Ground-state bootstrap of two coupled Kerr oscillators with three-photon driving

Bosonic modes a and b have, with no cut-off on the number of quanta,
  H = a†²a² − a†a − 0.5(a†³ + a³) + b†²b² − 2b†b − 2(a†b + b†a).
Bound its lowest eigenvalue E₀ on both sides.

Bounds, including derived ones, are rounded outwards (lower ones down, upper ones up). Widths and growth factors come from the printed numbers.

H conserves a†a + b†b modulo 3. Means are taken in a ground state, averaged over all phase rotations that fix H and complex conjugation, so they are real. The equations of motion are
  [a, H] = 2a†a² − 1.5a†² − a − 2b
  [b, H] = 2b†b² − 2a − 2b
Stationarity, ⟨[O, H]⟩ = 0, gives
  O = a†b: −2⟨a†b†a²⟩ + 2⟨b†²ab⟩ + 1.5⟨a²b⟩ − 2⟨a†a⟩ − ⟨b†a⟩ + 2⟨b†b⟩ = 0
  O = a³: 6⟨a†a⁴⟩ − 4.5⟨a†²a²⟩ + 3⟨a³⟩ − 6⟨a²b⟩ − 9⟨a†a⟩ − 3 = 0
No operator lowers the ground energy, so ⟨O†[H, O]⟩ ≥ 0:
  O = a: −2⟨a†²a²⟩ + 1.5⟨a³⟩ + ⟨a†a⟩ + 2⟨b†a⟩ ≥ 0
  O = a†: 2⟨a†²a²⟩ − 1.5⟨a³⟩ + 3⟨a†a⟩ − 2⟨b†a⟩ − 1 ≥ 0
  O = b: −2⟨b†²b²⟩ + 2⟨b†a⟩ + 2⟨b†b⟩ ≥ 0
  O = b†: 2⟨b†²b²⟩ − 2⟨b†a⟩ + 2⟨b†b⟩ − 2 ≥ 0
  O = a†a: 4.5⟨a³⟩ + 2⟨b†a⟩ ≥ 0
  O = a†b: 2⟨a†²b†a²b⟩ − 2⟨a†b†²ab²⟩ − 1.5⟨b†a³b⟩ + 2⟨a†b†a²⟩ + 5⟨a†b†ab⟩ − 2⟨b†²ab⟩ − 2⟨b†²b²⟩ + 2⟨b†a⟩ + ⟨b†b⟩ ≥ 0

For a short certificate, H equals −12.6 + Σ v†Gv, where the positive pivots of G's Gaussian elimination show that it is a sum of squares:
  v = (b†b, b†a, a†b, a†a, 1), G = [1, −0.301, 0.301, −0.2695, −1.6347; −0.301, 0.25, 0, 0.2485, −0.693; 0.301, 0, 0.173, −0.0355, −1.0955; −0.2695, 0.2485, −0.0355, 0.354, −1.0035; −1.6347, −0.693, −1.0955, −1.0035, 12.1006], pivots ≈ 1.0, 0.16, 0.031, 0.026, 0.17
    v†Gv = 0.354a†²a² + 0.213(a†²ab + a†b†a²) − 0.116a†b†ab + b†²b² − 1.403a†a − 2.125(a†b + b†a) − 2.0964b†b + 12.1006
  v = (ab, a², b†, a†), G = [0.116, −0.213, 0, 0.147; −0.213, 0.646, −0.147, −0.5; 0, −0.147, 0.0964, 0.125; 0.147, −0.5, 0.125, 0.403], pivots ≈ 0.12, 0.25, 0.012, 0.0039
    v†Gv = 0.646a†²a² − 0.213(a†²ab + a†b†a²) + 0.116a†b†ab − 0.5(a†³ + a³) + 0.403a†a + 0.125(a†b + b†a) + 0.0964b†b + 0.4994
So E₀ ≥ −12.6.

By themselves, squares O†O with O above degree 2 add nothing, since their leading terms can't cancel. They count in the rows that impose both ⟨O†O⟩ ≥ 0 and ⟨O†[H, O]⟩ ≥ 0. The table has the least and greatest ⟨H⟩ that the constraints allow, for all O up to a degree, from exactly checked semidefinite duals. The width between them is relative to 1.20, the best upper bound's gain over the best coherent state, whose energy is about −9.169.

constraints | free moments | lower | upper | width | seconds
squares only | 13 | −12.135 | none | — | 0.04
both, degree 2 | 21 | −12.135 | −2.677 | 7.9 | 0.09
both, degree 3 | 52 | −10.618 | −8.024 | 2.2 | 0.3
both, degree 4 | 93 | −10.404 | −10.080 | 0.27 | 2
both, degree 5 | 145 | −10.3667 | −10.289 | 0.065 | 16
both, degree 6 | 228 | −10.36545859 | −10.36519 | 2.2×10⁻⁴ | 160

A trial state with 30 oscillator states a mode gives E₀ ≤ −10.36545858. With constraints left out at degree 4, each bound's distance from the opposite end of the best interval, [−10.36545859, −10.36545858], grows by the factor in brackets:

restriction | lower | upper
O above degree 2 only annihilates | −11.499 (×29) | −3.375 (×24)
O above degree 2 has at most one creation operator | −10.630 (×6.9) | −7.173 (×11)
no O above degree 2 mixes modes | −10.564 (×5.2) | −5.470 (×17)
⟨O†[H, O]⟩ ≥ 0 only to degree 3, stationarity kept | −10.412 (×1.2) | −9.824 (×1.9)
⟨O†O⟩ only to degree 3 | −10.519 (×4.0) | −9.578 (×2.8)

With ⟨H⟩ at most the trial state's energy, the constraints bound other means, beside uncertified values.

mean of | certified at degree 4 | an optimum with squares only
a†a | [2.49, 2.70] | 3.05
b†b | [2.29, 2.51] | 2.45
a†²a² | [5.78, 6.56] | 7.22
a†b + b†a | [4.59, 4.99] | 5.29
a†b†ab | [5.37, 6.29] | 6.80

The best coherent state, rounded to a = 1.6 and b = 1.5, gives E₀ ≤ −9.139. The ratio ⟨a†²a²⟩/⟨a†a⟩² is in [0.79, 1.06], which doesn't decide between bunching and antibunching.